Bounds on the spin states of two spin-1 ions joined by two ligands at 100°

The cluster has eight orbitals and 12 electrons, with model parameters in eV:
- ions A and B: orbitals d₁ and d₂ at ε = −12; U = 8, J = 1
- ligands L and M: orbitals x and y at ε = −8; U = 4, J = 0.8
Each atom has Σ εᵢnᵢ + U Σ nᵢ↑nᵢ↓, plus Kanamori's (U − 5J/2)nᵢnⱼ − 2J Sᵢ·Sⱼ + J(c†ᵢ↑c†ᵢ↓cⱼ↓cⱼ↑ + h.c.) for each pair of its orbitals. The hopping −t Σσ (c†ᵢσ cⱼσ + h.c.) has t = 0.77 for A(d₁)–L(x) and A(d₁)–M(x); t = −0.77 for B(d₁)–L(x) and B(d₁)–M(x); t = 0.64 for A(d₁)–L(y), B(d₁)–L(y), A(d₁)–M(y) and B(d₁)–M(y); t = 0.1 for A(d₁)–B(d₁).

E(S) is this finite model's lowest energy with total spin S, measured from −70 eV, the rounded minimum without hopping. Which spin is lowest, and how much of the Hilbert space does a proof need?

Bounds are rounded outwards (lower ones down, upper ones up, after a tiny safety margin that can shift even round values). Differences and percentages come from the printed numbers.

Write n(s) for an atom with n electrons and spin s. The atomic multiplets used below are
- A and B: 1(1/2) at −12; 2(1) at −19; 2(0) at −17; 3(1/2) at −17
- L and M: 2(1) at −14.4; 2(0) at −12.8 and −11.2; 3(1/2) at −16; 4(0) at −16

Sort the states of spin S into classes by the multiplet on each atom, merging classes that differ by a symmetry of the bond pattern. If a state's parts have lengths xₖ, then ⟨H⟩ ≥ Σ fₖxₖ² − 2Σ τₖₗxₖxₗ, where fₖ is class k's atomic energy and τₖₗ, for l < k, is the norm of the hopping between two classes. So this comparison matrix's lowest eigenvalue bounds E(S) from below. H also conserves the parity of the electron count in each of {A(d₁), L(x), L(y), M(x), M(y), B(d₁)}, A(d₂) and B(d₂), so each parity sector can have its own matrix, and E(S) is at least the least of their bounds. Numerically a lowest state lies in (even, odd, odd) for S = 0, 1 and 2. There the matrix has nine classes for S = 0, nine classes for S = 1 and four classes for S = 2. Hopping within a class lowers f by the amount shown.

class | A L M B | f | τ to earlier rows, S = 0 | τ to earlier rows, S = 1 | τ to earlier rows, S = 2 | x² at the bound, S = 0 | true weight
1 | 2(1) 4(0) 4(0) 2(1) | 0 | – | – | – | 0.532 | 0.634
2 | 2(1) 4(0) 4(0) 2(0) | 2 | no such state | – | no such state | – | –
3 | 3(1/2) 4(0) 3(1/2) 2(1) | 2 | 2.00 to 1, 0.0500 within | 2.00 to 1, 1.42 to 2, 0.100 within | 2.00 to 1, 0.100 within | 0.373 | 0.330
4 | 2(0) 4(0) 4(0) 2(0) | 4 | – | no such state | no such state | 0.003 | <10⁻⁵
5 | 3(1/2) 3(1/2) 3(1/2) 3(1/2) | 4 | 1.45 to 3 | 1.49 to 3 | 1.54 to 3 | 0.036 | 0.023
6 | 3(1/2) 4(0) 3(1/2) 2(0) | 4 | 0.0866 to 3, 2.00 to 4, 1.45 to 5, 0.0500 within | 1.42 to 2, 0.0866 to 3, 1.24 to 5, 0.0500 within | no such state | 0.019 | 0.0008
7 | 3(1/2) 4(0) 2(1) 3(1/2) | 5.6 | 0.708 to 3, 1.23 to 6 | 1.23 to 3, 1.00 to 6 | 1.42 to 3 | 0.007 | 0.003
8 | 3(1/2) 4(0) 2(0) 3(1/2) | 7.2 | 1.23 to 3, 0.708 to 6 | 1.23 to 3, 0.708 to 6 | no such state | 0.009 | 0.007
9 | 3(1/2) 4(0) 2(0) 3(1/2) | 8.8 | 1.23 to 3, 0.708 to 6 | 1.23 to 3, 0.708 to 6 | no such state | 0.006 | 0.0004
10 | 3(1/2) 4(0) 4(0) 1(1/2) | 9 | 0.173 to 1, 1.73 to 3, 0.100 to 4, 1.00 to 6 | 0.141 to 1, 0.141 to 2, 1.73 to 3, 1.00 to 6 | no such state | 0.015 | 0.002

With their entries unrounded, the matrices' lowest eigenvalues are at least −1.7077, −2.0906 and −1.4956. Next, keep all states below a cut in f. Alone they give an upper bound. Keeping their coupling to the rest, whose own block is replaced by floors from its comparison matrix, gives a lower bound. For S = 0 the cuts keep 1, 17, 93 and 154 of 336 states. The last row is a verified diagonalization, and the others took 1.4 s in all.

method | E(0) | E(1) | E(2)
classes by charge alone | ≥ −2.8841 | ≥ −2.4345 | ≥ −1.6240
classes by multiplet | ≥ −2.0585 | ≥ −2.6472 | ≥ −1.6240
classes by multiplet and parity | ≥ −1.7077 | ≥ −2.0906 | ≥ −1.4956
cut at 1 eV | [−1.708, 0.001] | [−2.091, 0.001] | [−1.496, 0.001]
cut at 3 eV | [−1.708, −1.241] | [−1.496, −1.238] | [−1.431, −1.234]
cut at 6 eV | [−1.4506, −1.3776] | [−1.4441, −1.3962] | [−1.4308, −1.4307]
cut at 10 eV | [−1.4506, −1.4505] | [−1.4441, −1.4440] | [−1.4308, −1.4307]
all states | [−1.45053, −1.45052] | [−1.44406, −1.44405] | [−1.43073, −1.43072]

For S = 0 the multiplet bound in the sector shown misses the last row's upper end by 0.25718 eV, or 18% of |E(0)|, which measures the gain from hopping. Making the true state's couplings between classes all negative changes nothing, so the slack comes from its parts not attaining the norms and floors. Finer classes needn't help: for S = 1, splitting the charge classes by multiplet lowers the bound. The ground state is a singlet, and the triplet is 6.46 to 6.48 meV higher. Given its upper bound, the rows down to the cut at 6 eV already exclude the other spins shown. Comparing the bounds by multiplet and parity with each other would wrongly favour S = 1. Successive intervals from S = 0 are in the ratio 1 : 2.06, where a Heisenberg coupling gives 1 : 2 and pure double exchange gives equal ones.

With every hopping scaled, the bound by multiplet and parity and a numerical eigenvector give these brackets.

factor | E(0) | E(1) | E(2) | width/|E(0)|
0.25 | [−0.1248, −0.1215] | [−0.1299, −0.1213] | [−0.1229, −0.1208] | 2.7%
0.5 | [−0.480, −0.447] | [−0.542, −0.446] | [−0.458, −0.443] | 7.4%
1.5 | [−3.374, −2.677] | [−4.099, −2.661] | [−2.755, −2.626] | 26%
2 | [−5.614, −4.262] | [−6.790, −4.188] | [−4.105, −3.909] | 32%